Thermal magnetization of the spin-½ transverse-field Ising antiferromagnet on the prismatic pentagonal lattice with two types of bond at T = 12

The infinite prismatic pentagonal lattice has sites A, B and C in each cell (x,y). With a bare letter meaning cell 0, the bonds of type 1 are the translates of A–B, A–B(−1,0) and C–C(1,0); those of type 2 are the translates of A–C(0,−1) and B–C. Each site has Pauli matrices X, Y, Z, and H is the sum of XᵢXⱼ over bonds of type 1, 2 XᵢXⱼ over bonds of type 2 and −2 Zᵢ over sites. Bound ⟨Z₁⟩, where spin 1 is on A, in any equilibrium state at temperature T = 12 that has all of H's symmetries.

Bounds are rounded outwards (lower ones down, upper ones up), unless marked "about". Gaps come from the printed numbers.

In equilibrium no local operator a can lower the free energy, which gives the energy–entropy balance ⟨a†[H,a]⟩/T ≥ ⟨a†a⟩ ln(⟨a†a⟩/⟨aa†⟩). The right side is convex, and so at least its tangent (1 + t)⟨a†a⟩ − c⟨aa†⟩ whenever c ≥ eᵗ.

Number the nearby sites 2 = C(0,−1), 3 = B, 4 = B(−1,0), 5 = C(1,−1), 6 = C(−1,−1), 7 = B(0,−1). Then [H, X₁] = −4iY₁ and [H, Z₁] = −2iY₁X₃ − 2iY₁X₄ − 4iY₁X₂, and so on. Symmetry, with complex conjugation, reduces the averages needed below to m₁ = ⟨Z₁⟩, m₂ = ⟨X₁X₂⟩ and m₃ = ⟨X₁X₃⟩. Each inequality is scaled to whole numbers.

For a lower bound:
a = X₁ + iY₁ has ⟨a†a⟩ = 2 − 2m₁, ⟨aa†⟩ = 2 + 2m₁ and ⟨a†[H,a]⟩ = −8 + 8m₁ − 4m₂ − 4m₃, and with t = 0, c = 1 gives −2 + 14m₁ − m₂ − m₃ ≥ 0.
As no m exceeds 1 in size, m₁ ≥ 0.

For an upper bound:
a = X₁ − iY₁ has ⟨a†a⟩ = 2 + 2m₁, ⟨aa†⟩ = 2 − 2m₁ and ⟨a†[H,a]⟩ = 8 + 8m₁ − 4m₂ − 4m₃, and with t = 1/2, c = 5/3 gives 3 − 17m₁ − m₂ − m₃ ≥ 0.
As no m exceeds 1 in size, m₁ ≤ 5/17, about 0.294.

Imposing this for every a on k connected sites, at 12 equally spaced t up to ±0.6875, with stationarity and positive density matrices on k + 1 sites, is a semidefinite program. Gaps are relative to the last interval's midpoint, 0.162.
k | shapes of k sites | unknown averages | m₁ ≥ | m₁ ≤ | gap | time
1 | 2 | 11 | 0.095 | 0.247 | 94% | 0.5 s
2 | 3 | 55 | 0.140 | 0.182 | 26% | 0.4 s
3 | 5 | 405 | 0.149 | 0.175 | 16% | 8 s

At k = 3, the range is [−0.910, 0.900] without the balance inequalities, [0.149, 0.249] with only the negative t, [0.126, 0.175] with only the positive t, and [0.149, 0.176] with four t up to ±0.5625. Leaving out stationarity gives [0.145, 0.179]. At other temperatures, with the t spaced to suit, it is [0.040, 0.043] at T = 48, [0.079, 0.086] at T = 24, [0.255, 0.345] at T = 6 and [0.371, 0.597] at T = 3.